Spectral gap of a quantum graph with 13 vertices and 16 wires

The wires are AB, BC, DF, EH, IM of length 1; AD, AJ, BK, CE, CF, CG, DG, EI, FI, GH, HL of length 2. The Hamiltonian is −d²/dx², with ψ continuous and outgoing slopes that add up to zero at each vertex, so λ₁ = 0. Bound the gap λ₂. Does an extra wire raise it or lower it?

Bounds are rounded outwards (lower ones down, upper ones up). Percentages and ratios come from the printed bounds.

Cutting AJ, BK, HL or IM disconnects the graph, so rearrangement compares it only with an interval of the same length 27 (Nicaise): λ₂ ≥ π²/729 ≥ 0.0135.

From above, take ψ linear on each wire, with A = 8, B = 6, C = 1, D = 2, E = −5, F = 0, G = −2, H = −7, I = −5, J = 11, K = 9, L = −10, M = −5.

wire | ℓ | ∫ψ′² | ∫ψ | ∫ψ²
AB | 1 | 4 | 7 | 148/3
AD | 2 | 18 | 10 | 56
AJ | 2 | 9/2 | 19 | 182
BC | 1 | 25 | 7/2 | 43/3
BK | 2 | 9/2 | 15 | 114
CE | 2 | 18 | −4 | 14
CF | 2 | 1/2 | 1 | 2/3
CG | 2 | 9/2 | −1 | 2
DF | 1 | 4 | 1 | 4/3
DG | 2 | 8 | 0 | 8/3
EH | 1 | 4 | −6 | 109/3
EI | 2 | 0 | −10 | 50
FI | 2 | 25/2 | −5 | 50/3
GH | 2 | 25/2 | −9 | 134/3
HL | 2 | 9/2 | −17 | 146
IM | 1 | 0 | −5 | 25
all | 27 | 249/2 | −1/2 | 755

With its mean removed, λ₂ ≤ (249/2)/(755 − (−1/2)²/27) = 13446/81539 ≤ 0.1650.

On all such functions, ∫ψ′² − 0.15∫ψ² has the diagonal (1.75, 2.3, 2.15, 1.75, 1.75, 1.75, 1.2, 1.75, 1.75, 0.4, 0.4, 0.4, 0.95) and the off-diagonals −1.025 for ℓ = 1 and −0.55 for ℓ = 2. Of its pivots 1.75, 1.70, 1.53, 1.49, 1.55, 0.709, 0.043, −16.2, 2.61, 0.293, 0.341, 0.104, 0.193, one is negative, so these functions' gap exceeds 0.15. The rest of a general ψ vanishes at the vertices, adds its energy without a cross term, and costs at least π²/4. By Cauchy–Schwarz, 1/λ₂ ≤ 1/0.15 + 4/π², so λ₂ ≥ 0.1414. Dividing the wires into equal elements, the same two arguments give:

length | nodes | lower | upper | width/upper | time
1 | 24 | 0.1561 | 0.1587 | 1.6% | 2 ms
1/2 | 51 | 0.15647 | 0.15710 | 0.40% | 4 ms
1/4 | 105 | 0.15655 | 0.15672 | 0.11% | 10 ms
1/8 | 213 | 0.156575 | 0.156615 | 0.026% | 40 ms

On a wire of length ℓ, a solution of energy k² is fixed by its end values, which allows an exact count. The number of levels below k² is Σ⌊kℓ/π⌋ plus the number of negative Gaussian pivots of the vertex matrix with diagonal Σ cot kℓ and off-diagonals −1/sin kℓ.

Here every kℓ is below π, so only the pivots count.

k | pivots, A to M | count
0.3957 | 4.37, 4.24, 3.77, 3.68, 3.84, 1.62, −0.426, 15.2, 5.84, 0.643, 0.777, 0.136, 0.00031 | 1
0.39571 | 4.37, 4.24, 3.77, 3.68, 3.84, 1.62, −0.427, 15.2, 5.84, 0.643, 0.777, 0.136, −0.00029 | 2

The count alone gives 0.1565784 ≤ λ₂ ≤ 0.1565865, and its lower bound is 12 times the first one.

An extra wire adds both a connection and some length. The same count is repeated for four of the 78 pairs of vertices, starting where the trial ψ differs most.

added | ℓ | trial ψ at its vertices | new λ₂ ≥ | new λ₂ ≤ | change of midpoint
JL | 1 | 11, −10 | 0.21995 | 0.21996 | +40%
JL | 3 | 11, −10 | 0.16705 | 0.16706 | +6.7%
JL | 8 | 11, −10 | 0.078205 | 0.078206 | −50%
CL | 1 | 1, −10 | 0.18137 | 0.18138 | +16%
CL | 3 | 1, −10 | 0.17026 | 0.17027 | +8.7%
CL | 8 | 1, −10 | 0.098392 | 0.098393 | −37%
CE | 1 | 1, −5 | 0.18004 | 0.18005 | +15%
CE | 3 | 1, −5 | 0.16479 | 0.16480 | +5.2%
CE | 8 | 1, −5 | 0.13159 | 0.13161 | −16%
DF | 1 | 2, 0 | 0.15886 | 0.15887 | +1.5%
DF | 3 | 2, 0 | 0.15696 | 0.15697 | +0.24%
DF | 8 | 2, 0 | 0.12190 | 0.12191 | −22%

Among these, the largest rise is 40%, for JL of length 1, and the largest fall is 50%, for JL of length 8.